Saturation field of competing exchange on a modulated triangular lattice, J = (0.5, 0.6, −1)

Spins 1/2 sit on an infinite triangular lattice with a periodic pattern of couplings. Its 2D cell has two sites (A1, A2), and A2(−1,0) is A2 shifted by (−1,0) cells. Each cell's six bonds form three symmetry classes:
class 1, J₁ = 0.5: A1–A2, A1–A2(−1,0) (making chains)
class 2, J₂ = 0.6: A1–A1(1,0), A2–A2(1,0) (making chains)
class 3, J₃ = −1: A1–A2(0,1), A1–A2(−1,1) (making chains)
H = Σ J Sᵢ·Sⱼ − h Σ Sᶻᵢ counts each bond once, with ħ = 1. Bound h*, the least h at which the fully polarized state is a ground state.

Bounds are rounded outwards (lower ones down, upper ones up). Gaps come from the printed bounds.

Let p₁, p₂, p₃ average the singlet projector Π = 1/4 − S·S by class, and n average ν = 1/2 − Sᶻ. A cell's energy exceeds the polarized state's by −p₁ − 1.2 p₂ + 2p₃ + 2hn. Since 0 ≤ Πᵢⱼ ≤ νᵢ + νⱼ, and the antiferromagnetic couplings sum to 2.2 at A1, h* ≤ 2.2.

Give a magnon, or one flipped spin, the amplitudes u = 1, −1 on A1, A2, changing sign with each step along the second axis. A bond's Π is then (Δu)²/2, and by class Σ(Δu)² is 2 × 2² = 8, 0 and 0. So h* ≥ (0.5 × 8)/(2 × 2) = 1.

This optimized state lies below the polarized one for h under its entry, by interval arithmetic.
state | h* ≥
one magnon, with Bloch phases (103°, 180°) per cell | 1.168
A search for compact bound states of two, three or four magnons found none that beats one magnon.

Spread the coefficients of −p₁ − 1.2 p₂ + 2p₃ + 2hn over a cluster to make an operator W, perhaps with added terms whose weights cancel over equivalent places. If W ≥ 0, then summing its symmetry copies shows that no state lies below the polarized one, so h* ≤ h. Here are three of 46 clusters tried with tuned weights, each the best trade-off of bound and simplicity in its size range:
I, A1 with four of its six neighbours and one further site: A1, A2(0,1), A2(−1,1), A1(0,1), A1(1,0), A1(−1,0)
II, A1 with its six neighbours and one further site: A1, A2(0,1), A2(−1,1), A1(0,1), A1(1,0), A1(−1,0), A2, A2(−1,0)
III, a triangle with seven of its nine neighbours: A1, A2, A1(1,0), A2(0,1), A2(1,0), A2(−1,0), A1(−1,0), A1(2,0), A2(1,1), A2(−1,1)
The table has the best h at which a search by Newton's method certified each, to 0.001, with the number of free weights in brackets.
cluster | sites | equal weights | tuned weights | added pair terms | added three-site terms | gap relative to 1.168 | seconds
I | 6 | 2.011 | 1.228 (5) | 1.221 (9) | 1.220 (17) | 4.5% | 0.8
II | 8 | 1.937 | 1.200 (9) | 1.196 (23) | 1.182 (70) | 1.2% | 1
III | 10 | 2.189 | 1.173 (12) | 1.169 (38) | not run | 0.086% | 1

At h = 1.18, number the sites of III from 1 to 10 and share out these weights evenly:
Π, class 1, total −1: −0.49 over 1–2, 2–3; −0.44 over 1–6, 3–5; −0.07 over 5–8, 6–7
Π, class 2, total −1.2: −0.31 over 1–3; −0.29 over 1–7, 3–8; −0.31 over 2–5, 2–6; −0.29 over 4–9, 4–10
Π, class 3, total 2: 1.03 over 1–4, 3–4; 0.68 over 1–10, 3–9; 0.29 over 7–10, 8–9
ν, total 2.36: 0.99 over 1, 3; 0.59 over 2; 0 over 4; 0.6 over 5, 6; 0.17 over 7, 8; 0.01 over 9, 10
With 1 to 6 flipped spins, W's lowest levels are 0.0012, 0.00068, 0.018, 0.038, 0.10, 0.21, and no other sector of flipped spins goes below the least of them. Interval Cholesky factorization proves W ≥ 0.00067 outside the polarized state, where it vanishes, so h* ≤ 1.18. The table's 1.173 comes from a separate certificate at that h, with the weights tuned to seven decimals.

The best upper bound is the table's entry for III with added pair terms, whose certificate isn't printed. So 1.168 ≤ h* ≤ 1.169. The two sides are only 0.001 apart.